Counting the bound states of a Morse-like well

(a) A particle on the line has H = −d²/dx² + V with V = 2e^(−3x) + 2e^(−2x) − 10e^(−x) (ħ²/2m = 1). How many levels E₀ < E₁ < … lie below the continuum? Also enclose the highest of them.
(b) As in (a), with V = 4e^(−3x) + 2e^(−2x) − 10e^(−x).

Bounds are rounded outwards (lower ones down, upper ones up). Gaps and percentages come from the rounded numbers as printed.

(a) Put y = e^(−x) > 0, so that y′ = −y and V = 2y³ + 2y² − 10y. The continuum starts at 0, which is also the min–max value of any level that doesn't exist.

The Morse potential V₀ = 25y²/4 − 25y/2 has levels eₙ = −(2 − n)² for n < 2, and a continuum from 0. Since
  V − V₀ = 2y³ − 17y²/4 + 5y/2 = 2y(y − 17/16)² + 31y/128 ≥ 0
min–max gives E₂ ≥ 0. So there are at most two levels.

Take φ = y e^(−3y) and the orthogonal χ = (y − 1/3)φ. Matrix elements are taken as (g, Hh) = ∫(g′h′ + Vgh). Averaging over the normalized φ², ⟨yⁿ⁺¹⟩/⟨yⁿ⟩ = (n + 2)/6, so ⟨y⟩ = 1/3, ⟨y²⟩ = 1/6, ⟨y³⟩ = 1/9, ⟨y⁴⟩ = 5/54 and ⟨y⁵⟩ = 5/54. Then
  (φ, Hφ) = ⟨2y³ + 11y² − 16y + 1⟩ = 2/9 + 11/6 − 16/3 + 1 = −41/18
  (φ, Hχ) = ⟨2y⁴ + 31y³/3 − 68y²/3 + 22y/3 − 1/3⟩ = 5/27 + 31/27 − 34/9 + 22/9 − 1/3 = −1/3
  (χ, Hχ) = ⟨2y⁵ + 29y⁴/3 − 262y³/9 + 161y²/9 − 28y/9 + 1/9⟩ = 5/27 + 145/162 − 262/81 + 161/54 − 28/27 + 1/9 = −8/81
  ‖χ‖² = ⟨y² − 2y/3 + 1/9⟩ = 1/6 − 2/9 + 1/9 = 1/18
The Ritz values solve (E + 41/18)(E + 16/9) = 2, so E₀ ≤ −73/36 − √((1/4)² + 2) = −73/36 − √33/4 < −3.463 and E₁ ≤ −73/36 + √((1/4)² + 2) = √33/4 − 73/36 < −0.591. That is below 0, so the count is exactly two.

The Morse potential V₀ = 1521y²/256 − 1521y/128 has levels eₙ = −(31/16 − n)² for n < 31/16, and a continuum from 0. Since
  V − V₀ + 1/16 = 2y³ − 1009y²/256 + 241y/128 + 1/16 = (y − 1)²(2y + 15/256) + 1/256 ≥ 0
min–max gives E₁ ≥ −225/256 − 1/16 = −241/256.

So −0.942 ≤ E₁ ≤ −0.591, a gap of 56% of its binding energy. Numerically (uncertified) E₁ ≈ −0.6232. On the same scale the lower bound misses it by 51%, and the upper by 5.2%.

(b) Put y = e^(−x) > 0, so that y′ = −y and V = 4y³ + 2y² − 10y.

The Morse potential V₀ = 9y² − 15y has levels eₙ = −(2 − n)² for n < 2, and a continuum from 0. Since
  V − V₀ = 4y³ − 7y² + 5y = 4y(y − 1)² + y² + y ≥ 0
min–max gives E₂ ≥ 0. So there are at most two levels.

Take φ = √y·e^(−3y) and the orthogonal χ = (y − 1/6)φ. Averaging over the normalized φ², ⟨yⁿ⁺¹⟩/⟨yⁿ⟩ = (n + 1)/6, so ⟨y⟩ = 1/6, ⟨y²⟩ = 1/18, ⟨y³⟩ = 1/36, ⟨y⁴⟩ = 1/54 and ⟨y⁵⟩ = 5/324. Then
  (φ, Hφ) = ⟨4y³ + 11y² − 13y + 1/4⟩ = 1/9 + 11/18 − 13/6 + 1/4 = −43/36
  (φ, Hχ) = ⟨4y⁴ + 31y³/3 − 107y²/6 + 35y/12 − 1/24⟩ = 2/27 + 31/108 − 107/108 + 35/72 − 1/24 = −5/27
  (χ, Hχ) = ⟨4y⁵ + 29y⁴/3 − 203y³/9 + 71y²/9 − 11y/18 + 1/144⟩ = 5/81 + 29/162 − 203/324 + 71/162 − 11/108 + 1/144 = −55/1296
  ‖χ‖² = ⟨y² − y/3 + 1/36⟩ = 1/18 − 1/18 + 1/36 = 1/36
The Ritz values solve (E + 43/36)(E + 55/36) = 100/81, so E₀ ≤ −49/36 − √((1/6)² + 100/81) = −49/36 − √409/18 < −2.484 and E₁ ≤ −49/36 + √((1/6)² + 100/81) = √409/18 − 49/36 < −0.237. That is below 0, so the count is exactly two.

The Morse potential V₀ = 289y²/36 − 221y/18 has levels eₙ = −(5/3 − n)² for n < 5/3, and a continuum from 0. Since
  V − V₀ = 4y³ − 217y²/36 + 41y/18 = 4y(y − 217/288)² + 143y/20736 ≥ 0
min–max gives E₁ ≥ −4/9.

So −0.445 ≤ E₁ ≤ −0.237, a gap of 84% of its binding energy. Numerically (uncertified) E₁ ≈ −0.2471. On the same scale the lower bound misses it by 80%, and the upper by 4.1%.